Low levels of a power-law potential in two dimensions, bounded by tangent power laws

In the continuum in two dimensions, H = −∇² + V(r) (ħ = 1, mass ½), with V(r) = r⁵. A level (n,ℓ) has n radial nodes and angular momentum ℓ. Bound (0,0), (0,1), (1,0), (0,2), (0,3), (1,2), (2,1), (1,3) and (3,0), with errors relative to each level's kinetic energy.

Bounds are rounded outwards (lower ones down, upper ones up). Errors and gaps come from the printed numbers.

Here V′ = 5r⁴ is positive, and V″ = 20r³. If V is a convex function of h(r), each tangent c + a h lies below V and bounds every level from below, by min–max. Concavity gives upper bounds. Any contact radius t is valid. The tables round the best t, and give the tangent's a and c, the level in the potential a h, and the bound that results. Errors are measured from the middle of the node count's intervals, in the last table.

For h = r², rV″ − V′ = 15r⁴ is positive, so V is convex in h. Then a = 2.5t³ and c = −1.5t⁵. The oscillator gives E ≥ c + M√a, with M = 4n + 2ℓ + 2. This is best where t³V′ = 5t⁷ equals 0.5M².
level | M | t | a | c | level of a h | lower | error
(0,0) | 2 | 0.88 | 1.704 | −0.792 | 2.611 | 1.81 | 38%
(0,1) | 4 | 1.07 | 3.0626 | −2.104 | 7.000 | 4.89 | 24%
(1,0) | 6 | 1.2 | 4.3200 | −3.732 | 12.471 | 8.73 | 27%
(0,2) | 6 | 1.2 | 4.3200 | −3.732 | 12.471 | 8.73 | 17%
(0,3) | 8 | 1.3 | 5.493 | −5.57 | 18.75 | 13.1 | 14%
(1,2) | 10 | 1.39 | 6.714 | −7.78 | 25.91 | 18.1 | 23%
(2,1) | 12 | 1.46 | 7.780 | −9.95 | 33.47 | 23.5 | 26%
(1,3) | 12 | 1.46 | 7.780 | −9.95 | 33.47 | 23.5 | 21%
(3,0) | 14 | 1.53 | 8.954 | −12.58 | 41.89 | 29.3 | 26%

For h = r⁴, rV″ − 3V′ = 5r⁴ is positive, so V is convex in h. Then a = 1.25t and c = −0.25t⁵. By scaling, E ≥ c + ε a^(1/3), where ε is a node-count bound for −∇² + r⁴.
level | ε | t | a | c | level of a h | lower | error
(0,0) | 2.3448 | 0.92 | 1.150 | −0.165 | 2.457 | 2.29 | 11%
(0,1) | 5.3942 | 1.1 | 1.375 | −0.403 | 5.998 | 5.59 | 7.0%
(1,0) | 9.5297 | 1.24 | 1.5500 | −0.733 | 11.029 | 10.29 | 7.2%
(0,2) | 8.928 | 1.22 | 1.5250 | −0.676 | 10.276 | 9.60 | 5.1%
(0,3) | 12.843 | 1.32 | 1.6500 | −1.002 | 15.176 | 14.17 | 4.1%
(1,2) | 18.31 | 1.43 | 1.7875 | −1.495 | 22.221 | 20.72 | 6.3%
(2,1) | 23.775 | 1.51 | 1.888 | −1.96 | 29.38 | 27.4 | 6.8%
(1,3) | 23.031 | 1.5 | 1.875 | −1.90 | 28.40 | 26.5 | 5.7%
(3,0) | 29.301 | 1.58 | 1.975 | −2.46 | 36.76 | 34.3 | 6.8%

For h = r⁶, rV″ − 5V′ = −5r⁴ is negative, so V is concave in h. Then a = 5/(6t) and c = t⁵/6. By scaling, E ≤ c + ε a^(1/4), where ε is a node-count bound for −∇² + r⁶.
level | ε | t | a | c | level of a h | upper | error
(0,0) | 2.6094 | 0.95 | 0.8772 | 0.129 | 2.525 | 2.66 | 10%
(0,1) | 6.2985 | 1.12 | 0.7440 | 0.294 | 5.850 | 6.15 | 6.3%
(1,0) | 11.947 | 1.26 | 0.66138 | 0.529 | 10.774 | 11.31 | 6.0%
(0,2) | 10.822 | 1.24 | 0.6720 | 0.489 | 9.798 | 10.29 | 4.6%
(0,3) | 16.051 | 1.34 | 0.62189 | 0.720 | 14.254 | 14.98 | 3.7%
(1,2) | 24.616 | 1.45 | 0.57471 | 1.068 | 21.433 | 22.51 | 5.3%
(2,1) | 33.227 | 1.54 | 0.5411 | 1.44 | 28.50 | 30.0 | 5.8%
(1,3) | 31.657 | 1.52 | 0.54825 | 1.352 | 27.240 | 28.60 | 4.9%
(3,0) | 42.068 | 1.61 | 0.5176 | 1.80 | 35.68 | 37.5 | 5.7%

A validated node count gives the true levels. They are shown with the gap between the best bounds above and the uncertified kinetic energy and mean radius:
level | E between | envelope gap | ⟨T⟩ | ⟨r⟩
(0,0) | 2.483 and 2.484 | 21% | 1.77 | 0.686
(0,1) | 5.884 and 5.885 | 13% | 4.20 | 0.937
(1,0) | 10.844 and 10.845 | 13% | 7.75 | 0.934
(0,2) | 9.961 and 9.962 | 9.7% | 7.12 | 1.10
(0,3) | 14.593 and 14.594 | 7.8% | 10.4 | 1.22
(1,2) | 21.690 and 21.691 | 12% | 15.5 | 1.17
(2,1) | 28.79 and 28.80 | 13% | 20.6 | 1.17
(1,3) | 27.631 and 27.632 | 11% | 19.7 | 1.27
(3,0) | 36.04 and 36.05 | 12% | 25.7 | 1.20

Of the eight steps between these levels in order of energy, the envelopes prove (0,0) < (0,1), (0,1) < (0,2), (1,0) < (0,3), (0,3) < (1,2), (1,2) < (1,3) and (2,1) < (3,0).